One electron on the bare nuclei of C₃H₉N (SMILES CCCN)

The 13 nuclei of C₃H₉N are fixed by this idealized Z-matrix, in bohr and degrees:
C1
C2 C1 2.85
C3 C2 2.9 C1 111
N4 C3 2.75 C2 110 C1 180
H5 C1 2.05 C2 111 C3 −60
H6 C1 2.05 C2 110 C3 180
H7 C1 2.05 C2 111 C3 60
H8 C2 2.05 C1 109 H5 60
H9 C2 2.05 C1 109 H5 180
H10 C3 2.05 C2 110 C1 60
H11 C3 2.05 C2 110 C1 −60
H12 N4 1.95 C3 110 C2 60
H13 N4 1.95 C3 109 C2 175
One nonrelativistic electron in ℝ³ has H = −½Δ − Σ Zᵢ/rᵢ in atomic units. We enclose the deepest levels of this ion, C₃H₉N³³⁺.

Bounds are rounded outwards (lower ones down, upper ones up). Percentages come from the printed numbers.

Near a nucleus Z, the other 12 attract by Φ + U₁ + U₂ + …, where the multipole Uₗ has the angular mean square (Mₗrˡ)²/(2l+1), so M₁ is the field. Its 1s level should be near e = −Z²/2 − Φ. Distances are shown rounded, but all sums use them unrounded.
C1: Φ = 6/2.85 + 6/4.74 + 7/7.15 + 3×1/2.05 + 2×1/4.02 + 2×1/5.20 + 1/7.66 + 1/8.57 ≈ 6.943, so e ≈ −24.943. The fields, 0.74 from C2, 0.27 from C3, 0.24 from H5, 0.24 from H6 and 8 more, combine to M₁ = 1.04; M₂ = 0.226 and M₃ = 0.200.
C2: Φ = 6/2.85 + 6/2.9 + 7/4.63 + 2×1/4.06 + 1/4.04 + 2×1/2.05 + 2×1/4.08 + 1/5.02 + 1/6.32 ≈ 8.249, so e ≈ −26.249. The fields, 0.74 from C1, 0.71 from C3, 0.33 from N4, 0.24 from H8 and 8 more, combine to M₁ = 0.784; M₂ = 0.259 and M₃ = 0.222.
C3: Φ = 6/4.74 + 6/2.9 + 7/2.75 + 2×1/5.21 + 1/6.52 + 2×1/4.06 + 2×1/2.05 + 1/3.88 + 1/3.85 ≈ 8.403, so e ≈ −26.403. The fields, 0.93 from N4, 0.71 from C2, 0.27 from C1, 0.24 from H10 and 8 more, combine to M₁ = 0.809; M₂ = 0.299 and M₃ = 0.246.
N4: Φ = 6/7.15 + 6/4.63 + 6/2.75 + 2×1/7.75 + 1/8.65 + 2×1/5.07 + 2×1/3.93 + 2×1/1.95 ≈ 6.620, so e ≈ −31.120. The fields, 0.79 from C3, 0.28 from C2, 0.26 from H12, 0.26 from H13 and 8 more, combine to M₁ = 1.19; M₂ = 0.310 and M₃ = 0.192.

Cutting space into disjoint balls and their exterior, with Neumann conditions, lowers every level. For a nucleus alone in a ball of radius d, the slopes of hydrogen's regular s and p solutions at Zd give floors, in units of Z²: N (d = 0.8) has its first two levels above −0.503×49 and −0.181×49; C (d = 0.9) has its first two levels above −0.504×36 and −0.183×36; H (d = 0.6) has no level under −2.557. In C3's ball the others attract by at most Σ Z/(distance − 0.9) ≈ 6/3.84 + 6/2 + 7/1.85 + 2×1/4.31 + 1/5.62 + 2×1/3.16 + 2×1/1.15 + 1/2.98 + 1/2.95, which rounds up to 12.1. The exterior's potential is harmonic, so it is lowest on some ball's surface. For each ball, here are that attraction, the floors under its first two levels, and the floor under the potential on its surface.
ball | others | first | second | surface
C1 | 9.8 | −28.0 | −16.4 | −16.5
C2 | 11.7 | −29.9 | −18.3 | −18.4
C3 | 12.1 | −30.3 | −18.7 | −18.8
N4 | 8.9 | −33.6 | −17.8 | −17.7
H10 (the worst H) | 11.2 | −13.8 | – | −12.9
So at most 4 levels lie under ρ = −18.8, set by C3's surface, and the ground energy is at least −33.6, against −578 for the united atom.

With that count, Temple's lower bound lies about σ²/(−18.8 − e) under the energy of a trial function with variance σ². A plain 1s has σ² ≈ M₁²/Z² + 9M₂²/2Z⁴ + 45M₃²/Z⁶. The factor 1 + Σ Uₗ(1/(lZ²) + r/((l+1)Z)), over l ≤ L, cancels those multipoles and gains about 9M₁²/4Z⁴ + 15M₂²/2Z⁶ + 525M₃²/8Z⁸.
C1: σ² ≈ 1.04²/36 + 0.226²/288 + 0.200²/1037 ≈ 0.030, and with every remainder bounded it is at most 0.031, costing 0.031/6.14 = 0.0050. Polarizing gains 0.0019 + 8.2×10⁻⁶ + 1.6×10⁻⁶, and leaves σ² ≤ 0.00039, 9.7×10⁻⁵, 4.7×10⁻⁵ for L = 1, 2, 3.
C2: σ² ≈ 0.784²/36 + 0.259²/288 + 0.222²/1037 ≈ 0.017, and with every remainder bounded it is at most 0.018, costing 0.018/7.45 = 0.0024. Polarizing gains 0.0011 + 1.1×10⁻⁵ + 1.9×10⁻⁶, and leaves σ² ≤ 0.00033, 7.9×10⁻⁵, 1.9×10⁻⁵ for L = 1, 2, 3.
C3: σ² ≈ 0.809²/36 + 0.299²/288 + 0.246²/1037 ≈ 0.019, and with every remainder bounded it is at most 0.019, costing 0.019/7.60 = 0.0025. Polarizing gains 0.0011 + 1.4×10⁻⁵ + 2.4×10⁻⁶, and leaves σ² ≤ 0.00042, 9.7×10⁻⁵, 2.2×10⁻⁵ for L = 1, 2, 3.
N4: σ² ≈ 1.19²/49 + 0.310²/534 + 0.192²/2614 ≈ 0.029, and with every remainder bounded it is at most 0.029, costing 0.029/12.3 = 0.0024. Polarizing gains 0.0013 + 6.1×10⁻⁶ + 4.2×10⁻⁷, and leaves σ² ≤ 0.00027, 3.6×10⁻⁵, 1.8×10⁻⁵ for L = 1, 2, 3.

Lehmann's method treats the 4 functions together: if (H−λ)(H−ρ) is negative on the span of m of them, m levels lie between λ and ρ. Terms between sites are bounded by Cauchy–Schwarz. This and Ritz's upper bounds take 0.5 s of interval arithmetic. The table has each level's enclosure without polarization, its widths before rounding as L grows, and the best enclosure.
level | near | L=0 | widths at L=1, 2, 3 | best | width/Φ
1 | N4 | [−31.1223, −31.1198] | 2×10⁻⁵, 3×10⁻⁶, 1×10⁻⁶ | [−31.121188, −31.121186] | 3×10⁻⁵%
2 | C3 | [−26.4057, −26.4031] | 6×10⁻⁵, 1×10⁻⁵, 4×10⁻⁶ | [−26.404305, −26.404300] | 6×10⁻⁵%
3 | C2 | [−26.2511, −26.2486] | 4×10⁻⁵, 1×10⁻⁵, 4×10⁻⁶ | [−26.249769, −26.249765] | 5×10⁻⁵%
4 | C1 | [−24.9485, −24.9434] | 6×10⁻⁵, 2×10⁻⁵, 8×10⁻⁶ | [−24.945387, −24.945378] | 0.0001%

The C levels spread over at least 1.45, from C3 up to C1. To more digits C1's e is in [−24.9434741, −24.9434740], so level 4 lies between 0.00190 and 0.00192 below it. The balls' −33.6 was 8.0% too low.